The best order of 9 unequal line charges in a linear harmonic trap

9 classical particles move on the x axis: 7 of kind A (charge q = 1, trap energy 0.5x²) and 2 of kind B (charge q = 4, trap energy x²). A pair at distance r adds −qq′ ln r. Find the order in the ground state, and enclose its energy E₀.

Bounds, including the cost of other orders, are rounded outwards (lower ones down, upper ones up), and the closest rival's energy down and its slack up. Percentages come from the printed bounds.

Clusters first. Write each trap energy as kx²/2. The k total 11, so Lagrange's identity bounds the trap energy below by Σ_pairs kk′r²/22, and each pair can be minimized alone.
pair | number | energy | best r | minimum
AA | 21 | (1/22)r² − ln r | 3.317 | −0.69895
AB | 14 | (1/11)r² − 4 ln r | 4.69 | −4.18208
BB | 1 | (2/11)r² − 16 ln r | 6.633 | −22.27352
So E₀ ≥ −95.51. The sum of a triple's three such pair energies has the minimum (certified as below) AAA −1.750 (×35), AAB −8.514 (×42), BAB −30.053 (×7). Each pair lies in 7 triples, and dividing the total by 7 gives E₀ ≥ −89.89. The 126 clusters of 4, divided by 21, give −86.38. The 126 clusters of 5, divided by 35, give −83.93.

In a fixed order each pair energy is convex in x′ − x, so it lies above its tangent at trial positions, a constant force qq′/r. The particles then decouple. With G the net force on one from the others, minimizing kx²/2 − Gx gives E ≥ E_trial − Σ (kx − G)²/(2k) for that whole order. Take BAAAAAAAB at −4.4, −2.2, −1.4, −0.7, 0, 0.7, 1.4, 2.2, 4.4. For each later particle, a row gives the distance, the pair energy and the force on that particle.
B₁ | 2.2, −3.15383, 1.818 | 3, −4.39445, 1.333 | 3.7, −5.23333, 1.081 | 4.4, −5.92642, 0.909 | 5.1, −6.51696, 0.784 | 5.8, −7.03143, 0.69 | 6.6, −7.54828, 0.606 | 8.8, −34.79603, 1.818
A₂ | 0.8, 0.22314, 1.25 | 1.5, −0.40547, 0.667 | 2.2, −0.78846, 0.455 | 2.9, −1.06471, 0.345 | 3.6, −1.28093, 0.278 | 4.4, −1.4816, 0.227 | 6.6, −7.54828, 0.606
A₃ | 0.7, 0.35667, 1.429 | 1.4, −0.33647, 0.714 | 2.1, −0.74194, 0.476 | 2.8, −1.02962, 0.357 | 3.6, −1.28093, 0.278 | 5.8, −7.03143, 0.69
A₄ | 0.7, 0.35667, 1.429 | 1.4, −0.33647, 0.714 | 2.1, −0.74194, 0.476 | 2.9, −1.06471, 0.345 | 5.1, −6.51696, 0.784
A₅ | 0.7, 0.35667, 1.429 | 1.4, −0.33647, 0.714 | 2.2, −0.78846, 0.455 | 4.4, −5.92642, 0.909
A₆ | 0.7, 0.35667, 1.429 | 1.5, −0.40547, 0.667 | 3.7, −5.23333, 1.081
A₇ | 0.8, 0.22314, 1.25 | 3, −4.39445, 1.333
A₈ | 2.2, −3.15383, 1.818
particle | G | kx | slack
B₁ | −9.039 | −8.8 | 0.0143
A₂ | −2.01 | −2.2 | 0.0181
A₃ | −1.361 | −1.4 | 0.000761
A₄ | −0.571 | −0.7 | 0.00832
A₅ | 0 | 0 | 0
A₆ | 0.571 | 0.7 | 0.00832
A₇ | 1.361 | 1.4 | 0.000761
A₈ | 2.01 | 2.2 | 0.0181
B₉ | 9.039 | 8.8 | 0.0143
The rows' pair energies sum to −74.60073 − 12.34631 − 10.06372 − 8.30341 − 6.69468 − 5.28213 − 4.17131 − 3.15383, and the trap adds 46.01000. The minimum for BAAAAAAAB is therefore in [−78.690, −78.606].

trial for BAAAAAAAB | lower | upper | gap/(Σ_pairs qq′)
equal spacing 1.1 from −4.4, matched to the equilibrium | −99 | −71 | 30%
equilibrium rounded to 0.1 | −78.690 | −78.606 | 0.090%
equilibrium rounded to 0.01 | −78.6305 | −78.6288 | 0.0018%
equilibrium rounded to 0.001 | −78.6291351 | −78.6291298 | 5.7×10⁻⁶%
Here Σ_pairs qq′ = 93. Measured from the final upper bound, the cluster bounds leave 18%, 12%, 8.3% and 5.7%.

The closest rival, ABAAAAAAB, taken at −4.6, −3.3, −1.4, −0.7, 0, 0.7, 1.4, 2.2, 4.5, has the unbalanced forces −0.205, 0.191, −0.114, 0.19, 0.086, −0.04, 0.054, −0.071, −0.091, so it can't go below its energy less its slack, −73.626 − 0.066 = −73.692. Certifying all 20 orders (up to reflection) at their equilibria, in interval arithmetic, took 0.05 s. The table has the lowest 14 and the highest two.
rank | order | spacings | E, at least
1 | BAAAAAAAB | 2.29, 0.78, 0.70, 0.68, 0.68, 0.70, 0.78, 2.29 | −78.6291307
2 | ABAAAAAAB | 1.36, 1.88, 0.74, 0.69, 0.68, 0.70, 0.78, 2.29 | −73.64
3 | AABAAAAAB | 0.85, 1.29, 1.66, 0.72, 0.69, 0.71, 0.78, 2.30 | −70.29
4 | ABAAAAABA | 1.36, 1.89, 0.74, 0.69, 0.69, 0.74, 1.89, 1.36 | −68.60
5 | AAAAAAABB | 0.87, 0.75, 0.69, 0.67, 0.67, 0.71, 1.63, 3.01 | −68.35
6 | AAABAAAAB | 0.85, 0.75, 1.28, 1.53, 0.72, 0.71, 0.78, 2.30 | −68.10
7 | AAAAAABAB | 0.87, 0.74, 0.69, 0.67, 0.69, 1.47, 1.46, 2.33 | −66.96
8 | AAAABAAAB | 0.86, 0.74, 0.71, 1.31, 1.45, 0.74, 0.79, 2.31 | −66.86
9 | AAAAABAAB | 0.86, 0.74, 0.69, 0.69, 1.37, 1.42, 0.80, 2.31 | −66.48
10 | AABAAAABA | 0.85, 1.28, 1.67, 0.73, 0.70, 0.75, 1.89, 1.35 | −65.21
11 | AAABAAABA | 0.85, 0.75, 1.28, 1.54, 0.73, 0.75, 1.90, 1.34 | −62.96
12 | AABAAABAA | 0.85, 1.28, 1.68, 0.74, 0.74, 1.68, 1.28, 0.85 | −61.76
13 | AAAABAABA | 0.86, 0.74, 0.70, 1.31, 1.48, 0.78, 1.91, 1.34 | −61.66
14 | AAAAAABBA | 0.87, 0.74, 0.69, 0.67, 0.69, 1.48, 2.68, 1.31 | −61.56
19 | AAABABAAA | 0.85, 0.74, 1.27, 1.61, 1.61, 1.27, 0.74, 0.85 | −57.07
20 | AAAABBAAA | 0.85, 0.74, 0.70, 1.30, 2.46, 1.26, 0.74, 0.84 | −55.57
The first equilibrium's energy is at most −78.6291306. So −78.6291307 ≤ E₀ ≤ −78.6291306, and the ground state is BAAAAAAAB. Any inequivalent order costs at least 4.9 more, about 5.3% of Σ_pairs qq′.